Weighted cluster bounds for the attractive Hubbard model on the square lattice with diagonal bonds at n = 1

Spin-½ electrons move on an infinite two-dimensional lattice. The bond vectors, in the lattice basis, are of two types:
  α (sides): (1,0), (0,1), with t = 1
  β (diagonals): (1,1), (1,−1), with t = −0.5
Each site has eight bonds.

  H = −Σ_bonds t T_ij + Σ_sites U d_i,

with T_ij = Σ_σ (c†_iσ c_jσ + h.c.), n_i = n_i↑ + n_i↓ and d_i = n_i↑ n_i↓. Here U = −6. There is n = 1 electron per site, and e is the ground-state energy per site. How well do clusters of 2 to 8 sites, and stars, bound e from below?

Bounds are rounded outwards (lower ones down, upper ones up), and levels are rounded down unless marked “about”. Unless stated otherwise, gaps and percentages come from the printed numbers.

Single bonds. Sharing each site's terms equally among its bonds writes H − μ Σ n_i, with μ = −1, as a sum of two-site operators h.
  α, 2 per cell: h = −T_12 − 0.75(d_1 + d_2) + 0.125(n_1 + n_2). Its covalent and even ionic singlets form [[0.25, −2], [−2, −0.5]]. With N = 0 to 4 electrons the lowest levels are 0, −0.875, −0.125 − 0.125√265 ≥ −2.1599, −1.375 and −1.
  β, 2 per cell: h = 0.5 T_12 − 0.75(d_1 + d_2) + 0.125(n_1 + n_2). Its covalent and even ionic singlets form [[0.25, 1], [1, −0.5]]. The levels are 0, −0.375, −0.125 − 0.125√73 ≥ −1.1931, −0.875 and −1.
A cell has ⟨Σ n_i⟩ = 1, so e ≥ 2 × (−2.1599) + 2 × (−1.1931) − 1 = −7.7060.

Stars. Give each site its own terms, with μ = −3, and half of each of its bonds. Its neighbours then enter through a single orbital 2, with hopping ½√(Σt²).
  Σt² = 4 × 1² + 4 × 0.5², so h = −√1.25 T_12 − 6 d_1 + 3 n_1, with lowest levels 0, 1.5 − 0.5√14 ≥ −0.3709, 1.5 − 0.5√29 ≥ −1.1926, 1.5 − 0.5√14 ≥ −0.3709 and 0 for N = 0 to 4.
So e ≥ −1.1926 − 3 = −4.1926.

Upper bounds come from trial states. Uncorrelated sites, filled at random so as to minimize just the on-site terms, have energy −3. A BCS state (on-site pair amplitudes up to 0.41) gives e ≤ −3.6880. Separate strips holding 3/4 of the bonds, in matrix-product states of bond dimension 50, give e ≤ −3.6155. A gap is the distance from a lower bound to −3.6880, relative to the energy −3 + 3.6880 = 0.6880 gained over the uncorrelated sites.

Anderson's clusters. Averaging a ground state over the lattice's symmetries keeps its energy and gives equivalent terms equal means. So if a cluster operator h has the same total coefficient, for each type of term, as one cell of H − μ Σ n_i, then e − μ = ⟨h⟩, which is at least the lowest level λ of h over all sectors of particle number and Sᶻ. Each bound has its own best μ, and a cluster's means refer to a mixture of the lowest states of h with the right density. The table gives the lower bound on e when each total is shared equally, and when the shares are optimized. Sites are named by position, so 10 is the site at (1,0).
row | sites | shape | bonds | largest sector | equal weights | optimized | gap | seconds
(a) | 00 01 10 | triangle | 2α 1β | 9 | −5.1463 | −5.1463 | 212% | <0.1
(b) | 00 01 10 11 | complete graph | 4α 2β | 36 | −4.3861 | −4.3861 | 101% | <0.1
(c) | 00 01 02 10 11 | five triangles | 5α 3β | 100 | −4.5061 | −4.2838 | 87% | 0.2
(d) | 00 01 02 10 11 12 | eight triangles | 7α 4β | 400 | −4.2934 | −4.1733 | 71% | 0.3
(e) | 01 02 10 11 12 20 21 | ten triangles | 8α 6β | 1225 | −4.2780 | −4.1294 | 64% | 1
(f) | 00 01 02 10 11 12 21 | ten triangles | 8α 6β | 1225 | −4.3260 | −4.1061 | 61% | 2
(g) | 00 01 02 10 11 12 20 21 | 13 triangles | 10α 7β | 4900 | −4.2446 | −4.0530 | 53% | 10
With equal weights (c) and (f) each lose to some smaller cluster. Optimized, (d) with 6 sites beats every equal-weight row.

Number the sites as listed, from 1. Row (c) has bonds α 12 14 23 25 45, β 15 24 35. Its optimized weights, at μ = −4.08, round to
  h = −0.5 T_12 − 0.34 T_14 − 0.19 T_23 − 0.54 T_25 − 0.43 T_45 + 0.41 T_15 + 0.46 T_24 + 0.13 T_35 − 0.9 d_1 − 2.63 d_2 + 0.09 d_3 − 0.9 d_4 − 1.66 d_5 + 0.68 n_1 + 1.63 n_2 − 0.05 n_3 + 0.69 n_4 + 1.13 n_5.
With 0, 1, 2, … electrons the lowest levels are about 0.00, −0.09, −0.15, −0.166, −0.204, −0.202, −0.205, −0.179, −0.12, 1.26, 2.16. The proved minimum gives e ≥ −0.2047 − 4.08 = −4.2847. A separate certificate, not shown, has less rounded coefficients, and its own minimum over all particle numbers gives −4.2838.

Row (d) has bonds α 12 14 23 25 36 45 56, β 15 24 26 35. Its optimized weights, at μ = −3.94, round to
  h = −1.17(T_12 + T_23 + T_45 + T_56)/4 − 0.28(T_14 + T_36)/2 − 0.55 T_25 + (T_15 + T_24 + T_26 + T_35)/4 − 1.52(d_1 + d_3 + d_4 + d_6)/4 − 4.48(d_2 + d_5)/2 + 1.13(n_1 + n_3 + n_4 + n_6)/4 + 2.81(n_2 + n_5)/2.
The levels are about 0.00, 0.10, −0.14, −0.03, −0.212, −0.11, −0.234, −0.11, −0.220, −0.003, 0.07, 1.22, 1.88. The proved minimum gives e ≥ −0.2336 − 3.94 = −4.1736. A separate certificate with less rounded coefficients gives −4.1733.

Row (f) has bonds α 12 14 23 25 36 45 56 57, β 15 24 26 35 47 67. In its certificate, at μ = −3.89, h is the sum over rows of the coefficient times the average of the operators.
operators | equal share | mean at equal shares (uncertified) | optimized coefficient, rounded
T_ij on α bonds, total −2:
  T_12, T_23 | 1/4 | 0.88 | −0.45
  T_14, T_36 | 1/4 | 0.86 | −0.27
  T_25 | 1/8 | 0.61 | −0.5
  T_45, T_56 | 1/4 | 0.67 | −0.63
  T_57 | 1/8 | 0.87 | −0.15
T_ij on β bonds, total 1:
  T_15, T_35 | 1/3 | −0.42 | 0.51
  T_24, T_26 | 1/3 | −0.42 | 0.43
  T_47, T_67 | 1/3 | −0.51 | 0.06
d_i, total −6:
  d_1, d_3 | 2/7 | 0.30 | −0.73
  d_2 | 1/7 | 0.51 | −1.55
  d_4, d_6 | 2/7 | 0.40 | −0.98
  d_5 | 1/7 | 0.61 | −2.81
  d_7 | 1/7 | 0.15 | 0.07
n_i, total 3.89:
  n_1, n_3 | 2/7 | 0.84 | 0.53
  n_2 | 1/7 | 1.29 | 1.01
  n_4, n_6 | 2/7 | 1.03 | 0.69
  n_5 | 1/7 | 1.48 | 1.69
  n_7 | 1/7 | 0.49 | −0.03
The levels are about 0.00, −0.05, −0.12, −0.16, −0.188, −0.212, −0.218, −0.219, −0.215, −0.194, −0.14, 0.08, 0.13, 1.19, 1.78. The proved minimum gives e ≥ −0.2191 − 3.89 = −4.1091. A separate certificate with less rounded coefficients gives −4.1061. Equal weights let ⟨n_5⟩ exceed ⟨n_7⟩ by 0.99, and the optimum brings both to about 1.00.

Reweighting (f) gains 0.2199, or 34% of its gap at equal weights. By the unrounded bounds of separate runs, reweighting only n_i gives 27% of that gain, only d_i gives 24% and only T_ij gives 8%. Reweighting all but n_i gives 43%, all but d_i gives 57% and all but T_ij gives 29%.

The gap 0.4181 of (f) splits among the terms of H by the difference of their uncertified means:
term | coefficient per site | mean in the bound | in the best trial state | part of the gap
T_ij on α bonds | −2 | 0.6723 | 0.4937 | 0.357
T_ij on β bonds | 1 | −0.4039 | −0.1934 | 0.211
d_i | −6 | 0.3929 | 0.4179 | −0.150

Result: −4.0530 ≤ e ≤ −3.6880, a gap of 53%. The lower bound comes from row (g), by a separate certificate that is not shown.